The Jordan–Wigner solution of the transverse-field Ising model on a triangle

Each site has a spin ½ with Pauli matrices X, Y, Z, and a string is a product of these. Enclose the lowest eigenvalue E₀ of
  (a) H = −X₁X₂ − X₂X₃ − X₁X₃ − 3Z₁ − 3Z₂ − 3Z₃
  (b) H = −X₁X₂ − X₂X₃ − X₁X₃ − Z₁ − Z₂ − Z₃
  (c) H = X₁X₂ + X₂X₃ + X₁X₃ − 2Z₁ − 2Z₂ − 2Z₃
  (d) H = −2X₁X₂ − 2X₂X₃ − 2X₁X₃ − Z₁ − Z₂ − Z₃

(a) Let aⱼ = Z₁⋯Zⱼ₋₁Xⱼ and bⱼ = Z₁⋯Zⱼ₋₁Yⱼ, which all anticommute and square to 1. The parity Π = Z₁Z₂Z₃ commutes with H. Then X₁X₂ = ia₂b₁, X₂X₃ = ia₃b₂, X₁X₃ = −ia₁b₃Π, Z₁ = −ia₁b₁, Z₂ = −ia₂b₂, Z₃ = −ia₃b₃. So H = Σ Mⱼₖ iaⱼbₖ in each sector. Rotating the a's and the b's separately makes M diagonal, so the levels are Σ ±ε over its singular values ε. The level −Σε has Π = sign det M, and each change of a sign flips Π.

For Π = 1, M = [[3, 0, 1], [−1, 3, 0], [0, −1, 3]] and MMᵀ = [[10, −3, 3], [−3, 10, −3], [3, −3, 10]], with characteristic polynomial x³ − 30x² + 273x − 784 = (x − 16)(x − 7)². Its roots x = ε² give
  ε² = 16, so ε = 4
  ε² = 7, so ε = √7, twice
As det M = 28, no mode need be excited. The lowest level is −√7 − √7 − 4 = −4 − 2√7 ≈ −9.2915.

For Π = −1, M = [[3, 0, −1], [−1, 3, 0], [0, −1, 3]] and MMᵀ = [[10, −3, −3], [−3, 10, −3], [−3, −3, 10]], with characteristic polynomial x³ − 30x² + 273x − 676 = (x − 13)²(x − 4). Its roots x = ε² give
  ε² = 13, so ε = √13, twice
  ε² = 4, so ε = 2
As det M = 26, the lowest mode must be excited. The lowest level is −√13 − √13 + 2 = 2 − 2√13 ≈ −5.2111.

So E₀ = −4 − 2√7 ≈ −9.2915, and the ground state has Π = 1. The term-by-term bound, −12, is 29% too low.

(b) For Π = 1, M = [[1, 0, 1], [−1, 1, 0], [0, −1, 1]] and MMᵀ = [[2, −1, 1], [−1, 2, −1], [1, −1, 2]], with characteristic polynomial x³ − 6x² + 9x − 4 = (x − 4)(x − 1)². Its roots x = ε² give
  ε² = 4, so ε = 2
  ε² = 1, so ε = 1, twice
As det M = 2, no mode need be excited. The lowest level is −1 − 1 − 2 = −4.

For Π = −1, M = [[1, 0, −1], [−1, 1, 0], [0, −1, 1]] and MMᵀ = [[2, −1, −1], [−1, 2, −1], [−1, −1, 2]], with characteristic polynomial x³ − 6x² + 9x = x(x − 3)². Its roots x = ε² give
  ε² = 3, so ε = √3, twice
  ε² = 0, so ε = 0
As det M = 0, a zero mode fixes the parity at no cost. The lowest level is −√3 − √3 = −2√3 ≈ −3.4641.

So E₀ = −4, and the ground state has Π = 1. The term-by-term bound, −6, is 50% too low.

(c) For Π = 1, M = [[2, 0, −1], [1, 2, 0], [0, 1, 2]] and MMᵀ = [[5, 2, −2], [2, 5, 2], [−2, 2, 5]], with characteristic polynomial x³ − 15x² + 63x − 49 = (x − 7)²(x − 1). Its roots x = ε² give
  ε² = 7, so ε = √7, twice
  ε² = 1, so ε = 1
As det M = 7, no mode need be excited. The lowest level is −1 − √7 − √7 = −1 − 2√7 ≈ −6.2915.

For Π = −1, M = [[2, 0, 1], [1, 2, 0], [0, 1, 2]] and MMᵀ = [[5, 2, 2], [2, 5, 2], [2, 2, 5]], with characteristic polynomial x³ − 15x² + 63x − 81 = (x − 9)(x − 3)². Its roots x = ε² give
  ε² = 9, so ε = 3
  ε² = 3, so ε = √3, twice
As det M = 9, the lowest mode must be excited. The lowest level is −√3 − 3 + √3 = −3.

So E₀ = −1 − 2√7 ≈ −6.2915, and the ground state has Π = 1. The term-by-term bound, −9, is 43% too low.

(d) For Π = 1, M = [[1, 0, 2], [−2, 1, 0], [0, −2, 1]] and MMᵀ = [[5, −2, 2], [−2, 5, −2], [2, −2, 5]], with characteristic polynomial x³ − 15x² + 63x − 81 = (x − 9)(x − 3)². Its roots x = ε² give
  ε² = 9, so ε = 3
  ε² = 3, so ε = √3, twice
As det M = 9, no mode need be excited. The lowest level is −√3 − √3 − 3 = −3 − 2√3 ≈ −6.4641.

For Π = −1, M = [[1, 0, −2], [−2, 1, 0], [0, −2, 1]] and MMᵀ = [[5, −2, −2], [−2, 5, −2], [−2, −2, 5]], with characteristic polynomial x³ − 15x² + 63x − 49 = (x − 7)²(x − 1). Its roots x = ε² give
  ε² = 7, so ε = √7, twice
  ε² = 1, so ε = 1
As det M = −7, no mode need be excited. The lowest level is −1 − √7 − √7 = −1 − 2√7 ≈ −6.2915.

So E₀ = −3 − 2√3 ≈ −6.4641, and the ground state has Π = 1. The term-by-term bound, −9, is 39% too low.